Inner projections for two charged anyons with statistics parameter 1/4 in a trap

Two anyons in a plane gain the phase exp(iπα), α = 1/4, on exchange, and their wavefunction vanishes at contact. They have H = ½(p₁² + p₂² + r₁² + r₂²) + V in oscillator units, with V = 5/r at distance r. E is the second level with relative angular momentum α and an unexcited centre of mass.

Bounds are rounded outwards (lower ones down, upper ones up). Gaps come from the printed numbers.

Write the state as f(r) times the free r^(1/4) exp(−r²/4). On f, H = 9/4 + K + V, and means ⟨…⟩ have the weight r^(3/2) exp(−r²/2). Here Krᵏ = k rᵏ − k(k + 1/2) rᵏ⁻², so Kr = −(3/2)/r + r, Kr² = −5 + 2r² and Kr³ = −(21/2)r + 3r³. Its levels are 0, 2, 4, 6, 8, … ⟨Krᵏ⟩ = 0 and ⟨r⟩ = μ = √2 Γ(7/4)/Γ(5/4) ≈ 1.433966 give ⟨r⁻¹⟩ = (2/3)μ, ⟨r²⟩ = 5/2, ⟨r³⟩ = (7/2)μ, ⟨r⁴⟩ = 45/4, ⟨r⁵⟩ = (77/4)μ, ⟨r⁶⟩ = 585/8 and ⟨r⁷⟩ = (1155/8)μ.

Schwarz's inequality gives V ≥ |g⟩⟨g|/⟨g²/V⟩ for any g. Choosing g = (K − ε)f makes this weaker repulsion solvable: it lifts as many of K's levels above ε as the quadratic form G = ⟨fg⟩ + ⟨g²/V⟩ has negative directions. Try f = 1 − (2/5)r², with Kf = 2 − (4/5)r² and 1/V = r/5:
⟨f²⟩ = ⟨1 − (4/5)r² + (4/25)r⁴⟩ = 1 − 2 + 9/5 = 4/5
⟨rf²⟩ = ⟨r − (4/5)r³ + (4/25)r⁵⟩ = μ − (14/5)μ + (77/25)μ = (32/25)μ.
So G ≈ 0.36710(ε − 2)² − 0.80000(ε − 2), negative from 2.000 to 4.179. K's next level is 4, so this proves only E − 9/4 ≥ 4.

At ε = 4.846, two of three levels must be lifted:
f = 1 + 0.972r − 1.57r² + 0.364r³
g = −1.458/r + 3.004 − 7.560312r + 4.46822r² − 0.671944r³
⟨fg⟩ ≈ −1.108
⟨g²/V⟩ ≈ 0.7176;
f = 1 + 3.43r − 14.4r² + 5.19r³
g = −5.145/r + 67.154 − 67.68678r + 40.9824r² − 9.58074r³
⟨fg⟩ ≈ −197.071
⟨g²/V⟩ ≈ 197.048.
G ≈ [[−0.3904, 0.00184], [0.00184, −0.023]] is negative definite, so E − 9/4 ≥ 4.846. Bazley's projection on 2, 3, 4, 8 and 16 of K's eigenfunctions gives 4.000, 4.8826, 4.8835, 4.8849 and 4.8867.

Building f from the first n of 1, r, r², …, with Rayleigh–Ritz in the same, encloses E − 9/4. Gaps are relative to V's shift of this level, about 2.89.
n | lower | upper | gap | time
3 | 3.99 | 5.47 | 51% | 10 ms
4 | 4.846 | 4.928 | 2.8% | 10 ms
6 | 4.88922056 | 4.88922071 | 5.2×10⁻⁶% | 20 ms
8 | 4.88922066715 | 4.88922066718 | 1.0×10⁻⁹% | 30 ms
So 7.13922066715 ≤ E ≤ 7.13922066718.